Entropy of a four-colour plaquette model on the square lattice

Each site of the infinite square lattice has one of the colours a, b, c, d. Counting the distinct colours in it, each 2×2 block has Boltzmann weight 1 with three colours; and is otherwise forbidden. Bound κ = lim Z^(1/N), where Z sums these weights on a rectangle of N sites with free boundaries. The entropy per site is ln κ.

Bounds are rounded outwards (lower ones down, upper ones up). Gaps and percentages come from the printed numbers.

Let λₙ and μₙ be the growth factors of Z per row on an open strip and on a cylinder, with rows of n sites. Building Z column by column instead uses a matrix S that is symmetric, because the weights are mirror symmetric. Rayleigh's principle for S, with half of a strip as trial vector, gives κ^(n−m) ≥ λₙ/λₘ for odd m < n, and tr Sⁿ gives κⁿ ≤ μₙ for even n (Calkin–Wilf).

Each growth factor is the top eigenvalue of a transfer matrix T. Rows equivalent under spatial symmetry or any permutation of the states form one class. Entry (i, j) sums the weights of all rows of class j that can follow one of class i. Rows that are forbidden, or that nothing can follow, are left out.

Strip of 1, on a alone: λ₁ = 4.
Strip of 2, on aa, ab: T = [0 6; 2 8], so λ₂ = 4 + 2√7 ≈ 9.2915. Closing it changes nothing, so μ₂ = λ₂.
Strip of 3, on aaa, aab, aba, abc: T = [0 0 6 6; 0 4 4 8; 2 8 8 8; 1 8 4 12] maps (23, 28, 43, 42) to (510, 620, 950, 923), so 923/42 ≤ λ₃ ≤ 510/23. Numerically, λ₃ ≈ 22.048.
Cylinder of 3, on aaa, aab, abc: T = [0 0 6; 0 4 4; 1 6 8] has the characteristic factor x³ − 12x² + 2x + 24, so μ₃ ≈ 11.652.
Strip of 4, on aaaa, aaab, aaba, aabb, aabc, abab, abac, abba, abbc, abca, abcd: T = [0 0 0 0 0 6 12 0 0 6 0; 0 0 4 0 4 4 12 0 0 4 4; 0 4 2 0 2 4 12 2 6 4 4; 0 0 0 0 0 0 8 2 6 4 4; 0 2 1 0 5 2 10 3 5 6 6; 2 8 8 0 8 8 16 4 4 0 8; 1 6 6 2 10 4 16 2 6 8 4; 0 0 4 2 12 4 8 0 0 4 8; 0 0 6 3 10 2 12 0 0 6 4; 1 4 4 2 12 0 16 2 6 8 8; 0 4 4 2 12 4 8 4 4 8 12] maps (24, 29, 34, 21, 34, 53, 52, 35, 35, 51, 50) to (1248, 1512, 1772, 1100, 1774, 2760, 2716, 1818, 1843, 2646, 2618), so 2646/51 ≤ λ₄ ≤ 1843/35. Numerically, λ₄ ≈ 52.189.
Cylinder of 4, on aaaa, aaab, aabb, aabc, abab, abac, abcd: T = [0 0 0 0 6 12 0; 0 4 0 4 4 10 2; 0 0 2 8 0 4 4; 0 2 2 12 0 8 4; 2 16 0 0 8 16 8; 1 10 2 16 4 12 0; 0 4 4 16 4 0 12] maps (20, 22, 13, 21, 45, 35, 29) to (690, 760, 450, 718, 1544, 1202, 1004), so 718/21 ≤ μ₄ ≤ 1004/29. Numerically, μ₄ ≈ 34.369.

Each eigenvalue lies between a Rayleigh quotient and the largest ratio (Tv)ᵢ/vᵢ of a positive vector (Collatz–Wielandt), and what follows uses those enclosures unrounded, or the exact values. The table takes the best m, and gives the least gap so far in ln κ over the entropy, Δ ≈ 0.862 per site. The time at n = 5 includes finding μ₅.
n | m | κ ≥ | κ ≤ | gap/Δ | time
2 | 1 | 2.3228 | 3.0482 | 32% | <0.01 s
3 | 1 | 2.3477 | – | 30% | <0.01 s
4 | 3 | 2.3670 | 2.4213 | 2.6% | <0.01 s
5 | 3 | 2.3674 | – | 2.6% | 0.02 s
6 | 5 | 2.3678 | 2.3728 | 0.24% | 0.07 s
7 | 5 | 2.3678 | – | 0.24% | 0.08 s
8 | 7 | 2.36783 | 2.36842 | 0.029% | 1 s
9 | 7 | 2.36783 | – | 0.029% | 1 s

Parity matters here: λ₃/λ₂ = 2.3730 exceeds κ and μ₃^(1/3) = 2.267 is below κ.

Altogether 2.36783 ≤ κ ≤ 2.36842, so 0.86197 ≤ ln κ ≤ 0.86223. Averaging each interaction independently, like Pauling, gives κ ≈ 4 × 9/16 = 2.2500, whose logarithm lies 5.9% of Δ below the lower bound.